Heat-bath dynamics of sequences of 4 letters with forbidden neighbours

Each site of an infinite chain holds one of a, b, c, d. There may be no string cb, cd, da, dc or dd. All allowed configurations have equal weight. At rate 1 each site is redrawn given all the others. Bound the generator's gap Δ in equilibrium.

All bounds are rounded outwards (lower ones down, upper ones up). The percentage width comes from the printed bounds, as does the percentage after “at least”, which is rounded down.

Minus the generator is H = Σhᵢ, with projectors hᵢ = 1 − (conditional average over site i). In each context, with a dot for that site, the odds of a:b:c:d are
1:1:1:0 in a·a a·c b·a b·c
1:1:0:1 in a·b b·b
1:1:0:0 in a·d b·d
1:0:1:0 in c·a c·c
Elsewhere its value is forced.
The moves connect all fillings of 2 or more sites, so only constants are invariant.

Path coupling gives Δ ≥ κ if a one-site difference between two copies always heals faster, by κ, than it spreads. The same update rule extends to forbidden configurations, so the copies may pass through those. The difference heals at rate 1, and spreads at the total variation by which it shifts a neighbour's law. When the site beyond is a, b, c, d, that is:
difference | left | right | worst total
a/b | 1/3, 1/3, 1/2, 0 | 0, 0, 0, 0 | 1/2
a/c | 0, 0, 0, 0 | 1/3, 2/3, 1/3, 1/2 | 2/3
a/d | 1/3, 1/3, 1/2, 0 | 2/3, 2/3, 2/3, 1/2 | 7/6
b/c | 1/3, 1/3, 1/2, 0 | 1/3, 2/3, 1/3, 1/2 | 7/6
b/d | 1/3, 1/3, 0, 0 | 2/3, 2/3, 2/3, 1/2 | 1
c/d | 1/3, 1/3, 1/2, 0 | 1, 1, 1, 1 | 3/2
So κ = 1 − 3/2 = −1/2, which fails.

H² is H plus anticommutators, and only nearby ones can be negative. They obey {hᵢ,hⱼ} ≥ −c(hᵢ + hⱼ), with c the largest canonical correlation below 1 between the two sites, given the rest. The leading cases, one for each nonzero value:
context | joint weights | c²
a··a | [[1,1,1,0], [1,1,1,0], [1,0,1,0], [0,1,0,0]] | 1/3
c··a | [[1,1,1,0], [0,0,0,0], [1,0,1,0], [0,0,0,0]] | 1/6
c··d | [[1,1,0,0], [0,0,0,0], [1,0,0,0], [0,0,0,0]] | 1²/(2·1·2·1) = 1/4
So c ≤ 0.578: H² ≥ (1 − 2c)H has coefficient −0.156 and fails.

The transfer matrix on a, b, c, d is [[1,1,1,1], [1,1,1,1], [1,0,1,0], [0,1,0,0]]. From x(x³ − 3x² + 1) = 0 its top eigenvalue is 2.879, with left vector (1, 0.8794, 1, 0.6527) and right (1, 1, 0.5321, 0.3473). Unrounded, these give P(aa) = 0.13164, P(ab) = 0.13164, P(ac) = 0.07005, P(ad) = 0.04572, P(ba) = 0.11577, P(bb) = 0.11577, P(bc) = 0.06160, P(bd) = 0.04020, P(ca) = 0.13164, P(cc) = 0.07005, P(db) = 0.08592.

Upper bounds. A test function Σₓe^(ikx)uₓ gives Δ ≤ f/S, its Dirichlet form over its variance, per site. Below, [w] is 1 where the string w occurs and 0 elsewhere. For u = [c] − [d] at k = 0, f sums probability × rate × |change|² over one direction of each move that contributes: (d→a) 0.0859 × 1/3 × 1; (d→b) 0.0859 × 1/3 × 1; a(c→a) 0.0700 × 1/3 × 1; a(c→b) 0.0700 × 1/3 × 1; b(c→a) 0.0616 × 1/3 × 1; b(c→b) 0.0616 × 1/3 × 1; c(c→a) 0.0700 × 1/2 × 1. S is the Fourier sum of the covariances at all distances, and both come from unrounded values. The best few distinct bounds from each length of string, with k the best multiple of π/2 or π/3 for each u:
u | mean | covariance at distance 0, 1, … | k | S | f | Δ ≤
[c] | 0.202 | 0.161, 0.0294, 0.00797 | 0 | 0.23984 | 0.12279 | 0.512
[b] − [c] | 0.132 | 0.518, 0.107, 0.0420 | 0 | 0.8330 | 0.3705 | 0.445
[b] − [d] | 0.247 | 0.358, −0.0716, 0.0120 | π | 0.5312 | 0.2745 | 0.517
[c] − [d] | 0.116 | 0.274, 0.0566, 0.0139 | 0 | 0.423 | 0.180 | 0.426
[bd] | 0.0402 | 0.0386, −0.00162, 0.00323 | π | 0.0484 | 0.0417 | 0.862
[db] | 0.0859 | 0.0785, −0.00738, 0.00298 | π | 0.0999 | 0.0573 | 0.574
Optimizing u on 2, 3, 4, 5 sites (7, 21, 60, 173 parameters, 0.1 s) gives Δ ≤ 0.3178, 0.31065, 0.310549, 0.310546 at k = 0.

Lower bounds. Let εₘ be the least nonzero level of m consecutive terms with the worst fixed boundary. Terms more than 1 apart commute, so their products are ≥ 0, and ‖h‖ ≤ 1. Squaring the block and adding its translates, as Knabe did, then gives Δ ≥ (mεₘ − 1)/(m − 1). Gosset and Mozgunov's weights j(m + 1 − j) on the terms give (35/32)(ε₅ − 1/7) at m = 5. A semidefinite program also finds a γ for which H² − γH splits into positive m-term pieces and positive distant products, so Δ ≥ γ.
m | largest matrix | εₘ ≥ | that boundary | Knabe | Gosset–Mozgunov | unknowns in the program | γ | seconds
2 | 9 | 0.4226 | a…a | none | none | 22 | 0.213 | 0.05
3 | 26 | 0.3655 | c…d | 0.0482 | 0.0909 | 269 | 0.3094 | 0.1
4 | 75 | 0.3466 | c…d | 0.1288 | 0.174 | 2477 | 0.310483 | 3
5 | 216 | 0.3341 | c…d | 0.167 | 0.209 | – | not run | 0.1

So 0.310483 ≤ Δ ≤ 0.310546, a width of 0.020% of the upper bound. The level ε₅ exceeds Δ by at least 7.5%.